Ground-state energy of soft matter in 3 dimensions with the soft-core repulsion 1/(1 + (r/0.75)¹²)

Identical classical particles lie in 3 dimensions at mean density 1, with the pair energy v(r) = 1/(1 + (r/0.75)¹²). They may coincide. Bound e₀, the infimum of the energy per particle e over all periodic configurations, with any cell and any number of particles in it.

Bounds are rounded outwards (lower ones down, upper ones up). Unless stated otherwise, gaps come from the printed bounds.

Poisson summation gives, for any smooth and rapidly falling radial h,
e = [ĥ(0) − h(0)]/2 + ½ Σ n (v − h)(r) + ½ Σ m ĥ(k),
where n is the mean number of partners at distance r, m ≥ 0 is the Bragg intensity at |k| > 0 (1 for each reciprocal vector of a lattice), and transforms use exp(−2πik·x). The first term is Cohn and Kumar's bound if h ≤ v and ĥ ≥ 0. Numerically v̂(0) = 1.963, and v̂ dips to −0.12 at k = 1.18, so h = v isn't allowed. The bcc crystal has its first Bragg shell at 1.122, and putting that at the dip would take (1.122/1.18)³ = 0.86 particles per site.

The best trial crystal from a wider scan, and four of its rivals, with each pair on a site costing v(0) = 1. Both v and e use the unrounded r, and e covers all shells, with the tail bounded.
crystal | per site | first three r (n) on other sites | v(r) | e, at most
fcc | 1 | 1.122 (12), 1.587 (6), 1.944 (24) | 0.00786, 0.000124, 1.09×10⁻⁵ | 0.04767
ideal hcp | 1 | 1.122 (12), 1.587 (6), 1.833 (2) | 0.00786, 0.000124, 2.20×10⁻⁵ | 0.04767
bcc | 1 | 1.091 (8), 1.26 (6), 1.782 (12) | 0.0110, 0.00198, 3.09×10⁻⁵ | 0.05020
fcc | 2 | 1.414 (24), 2 (12), 2.449 (48) | 0.000495, 7.73×10⁻⁶, 6.79×10⁻⁷ | 0.507
ideal hcp | 2 | 1.414 (24), 2 (12), 2.309 (4) | 0.000495, 7.73×10⁻⁶, 1.38×10⁻⁶ | 0.507

A certificate of degree 3. With x = πr² and y = πk², the transform takes x, x², x³ times e⁻ˣ to 1.5 − y, 3.75 − 5y + y², 13.125 − 26.25y + 10.5y² − y³ times e⁻ʸ. So
h = (0.233 + 0.0427x + 0.0362x² − 0.00926x³) e⁻ˣ has
ĥ = (0.3112625 + 0.019375y − 0.06103y² + 0.00926y³) e⁻ʸ.
Interval arithmetic proves h ≤ v and ĥ ≥ 0. It's nearly tight at r = 1.16 (v = 0.005308, h = 0.005266) and k = 1.16 (ĥ = 3.0×10⁻⁵). With ĥ(0) = 0.31126 it gives e₀ ≥ 0.0391.

Higher degrees, verified in the same way, with the best of five widths. Gaps are relative to the upper bound. The shells (uncertified) are the first with a weight over 0.001 in the relaxed optimum, the cheapest n, m ≥ 0 that obey Poisson's formula to that degree. No configuration need have them.
degree | x/πr² | r (n) | k (m) | lower bound | gap | seconds (for that width)
3 | 1 | 1.158 (14.6) | 1.158 (14.6) | 0.03968 | 17% | 0.06
7 | 1 | 1.144 (13.5), 1.918 (33.5) | 1.144 (13.5), 1.918 (33.5) | 0.04275 | 10% | 0.09
15 | 1 | 1.142 (13.4), 1.873 (25.2), 2.254 (24.4) | 1.142 (13.4), 1.873 (25.2) | 0.04311 | 9.6% | 0.1
27 | 1 | 1.142 (13.4), 1.871 (24.9), 2.243 (23.8) | 1.142 (13.4), 1.871 (24.9) | 0.04312 | 9.5% | 0.2
41 | 1.5 | 1.142 (13.4), 1.871 (24.9), 2.242 (23.7) | 1.142 (13.4), 1.871 (24.9) | 0.04312 | 9.5% | 0.4
So 0.04312 ≤ e₀ ≤ 0.04767.

The gap, from unrounded values, shell by shell in the best trial state:
shell | n or m | share of gap
r = 1.122 | 12 | 10.2%
r = 1.587 | 6 | 31.8%
r = 1.944 | 24 | 1.1%
k = 1.091 | 8 | 19.9%
k = 1.26 | 6 | 32.4%
k = 1.782 | 12 | 2.5%
Farther shells supply 2.1%.

The last h also proves e₀ ≥ 0.171376ρ − 0.128256 at every density ρ.